An electron in a layer with a Coulomb-like wall potential and an electric field: local-energy bounds

In effective atomic units, H = −½ d²/dz² − 0.5/z − 0.02z − 0.125/(6 − z) acts in the 1D continuum region 0 < z < 6, with ψ = 0 on both walls. The electric force is 0.02, towards the right wall. Bound E, the lowest level, from both sides.

Bounds are rounded outwards (lower ones down, upper ones up). Gaps come from the printed numbers.

Put z = 6x and write ψ = f(x). On 0 < x < 1,
  Hf = [−(50x − 50x²)f″ − (300 − 225x + 432x² − 432x³)f]/(3600x − 3600x²).
The boundary conditions are f(0) = 0 and f(1) = 0. If f > 0 inside, E lies between the extremes of the local energy e = Hf/f (Barta). For e to stay finite, f needs f″(0) = −6f′(0) and f″(1) = (3/2)f′(1).

For f = a₀ + a₁x + a₂x² + a₃x³ + a₄x⁴ that means a₀ = 0, 3a₁ + a₂ = 0, a₀ + a₁ + a₂ + a₃ + a₄ = 0 and 3a₁ + 2a₂ − 3a₃ − 12a₄ = 0, so f = x − 3x² + 3x³ − x⁴ = x(1 − x)(1 − 2x + x²). It has a multiple zero at an end, and gives no two-sided bound.

Degree 6 allows:
  f = x(1 − x)(11 − 22x + 30x² − 21x³ + 6x⁴) = 11x − 33x² + 52x³ − 51x⁴ + 27x⁵ − 6x⁶,
  f′ = 11 − 66x + 156x² − 204x³ + 135x⁴ − 36x⁵,
  f″ = −66 + 312x − 612x² + 540x³ − 180x⁴,
  (3600x − 3600x²)·Hf = −6525x² + 18423x³ − 11592x⁴ − 20295x⁵ + 43371x⁶ − 35046x⁷ + 14256x⁸ − 2592x⁹,
  e = (−725 + 597x + 631x² − 1590x³ + 1008x⁴ − 288x⁵)/(4400 − 8800x + 12000x² − 8400x³ + 2400x⁴).
Expand both polynomials in x^j(1 − x)^(5 − j):
j | numerator | denominator | ratio
0 | −725 | 4400 | −0.1648
1 | −3028 | 13200 | −0.2294
2 | −4231 | 20800 | −0.2034
3 | −3365 | 18800 | −0.1790
4 | −1516 | 8400 | −0.1805
5 | −367 | 1600 | −0.2294
The denominators are positive, so f has no other zero and e is a weighted mean of the ratios. Rows 1 and 0, rounded outwards, prove −0.2294 ≤ E ≤ −0.1647.

Degree 10 does better:
  f = x(1 − x)(86 − 172x + 266x² − 293x³ + 261x⁴ − 185x⁵ + 96x⁶ − 32x⁷ + 5x⁸) = 86x − 258x² + 438x³ − 559x⁴ + 554x⁵ − 446x⁶ + 281x⁷ − 128x⁸ + 37x⁹ − 5x¹⁰,
  f′ = 86 − 516x + 1314x² − 2236x³ + 2770x⁴ − 2676x⁵ + 1967x⁶ − 1024x⁷ + 333x⁸ − 50x⁹,
  f″ = −516 + 2628x − 6708x² + 11080x³ − 13380x⁴ + 11802x⁵ − 7168x⁶ + 2664x⁷ − 450x⁸,
  (3600x − 3600x²)·Hf = −60450x² + 240198x³ − 474542x⁴ + 630353x⁵ − 569946x⁶ + 283034x⁷ + 42025x⁸ − 198264x⁹ + 164013x¹⁰ − 72405x¹¹ + 18144x¹² − 2160x¹³,
  e = (−60450 + 119298x − 175496x² + 160063x³ − 74324x⁴ − 25677x⁵ + 64995x⁶ − 42597x⁷ + 13824x⁸ − 2160x⁹)/(309600 − 619200x + 957600x² − 1054800x³ + 939600x⁴ − 666000x⁵ + 345600x⁶ − 115200x⁷ + 18000x⁸).
Expand both polynomials in x^j(1 − x)^(9 − j):
j | numerator | denominator | ratio
0 | −60450 | 309600 | −0.195252
1 | −424752 | 2167200 | −0.195991
2 | −1397312 | 7149600 | −0.195439
3 | −2805865 | 14317200 | −0.195979
4 | −3735374 | 19054800 | −0.196033
5 | −3404552 | 17391600 | −0.195758
6 | −2119165 | 10828800 | −0.195697
7 | −865241 | 4417200 | −0.195880
8 | −208473 | 1065600 | −0.195639
9 | −22524 | 115200 | −0.195521
Rows 4 and 0, rounded outwards, prove −0.196034 ≤ E ≤ −0.195251. Subdivision sharpens that to −0.195840 ≤ E ≤ −0.195251, with e least near x = 0.48.

The next level is Δ ≈ 0.345 higher. Polynomials fitted to flatten e about a numerical solution's energy, checked exactly, give:
degree | lower | upper | gap/Δ | seconds
6 | −0.208 | −0.178 | 0.087 | 0.008
8 | −0.1964 | −0.1951 | 0.0038 | 0.01
10 | −0.195785 | −0.195757 | 8.1e-5 | 0.02
12 | −0.19577097 | −0.19577051 | 1.3e-6 | 0.02
15 | −0.19577074092 | −0.19577074032 | 1.7e-9 | 0.03

At E ≈ −0.1958 the eigenfunction's series begins x − 3x² + 5.10x³ − 6.54x⁴ + 6.62x⁵, and f/86 begins x − 3x² + 5.09x³ − 6.5x⁴ + 6.44x⁵. The printed f of degree 10 has ⟨z⟩ ≈ 2.564, against 2.564 for the eigenfunction (both uncertified). Its bounds are 0.0017 Δ apart, while its mean energy is only 1.9e-8 Δ above E (from unrounded values).

The lowest level of H + gz is concave in g, with slope ⟨z⟩. Local-energy bounds put it above −0.1932103 at g = 0.001, above −0.1983389 at g = −0.001 and below −0.1957707 at g = 0. The two chords give 2.5604 ≤ ⟨z⟩ ≤ 2.5682.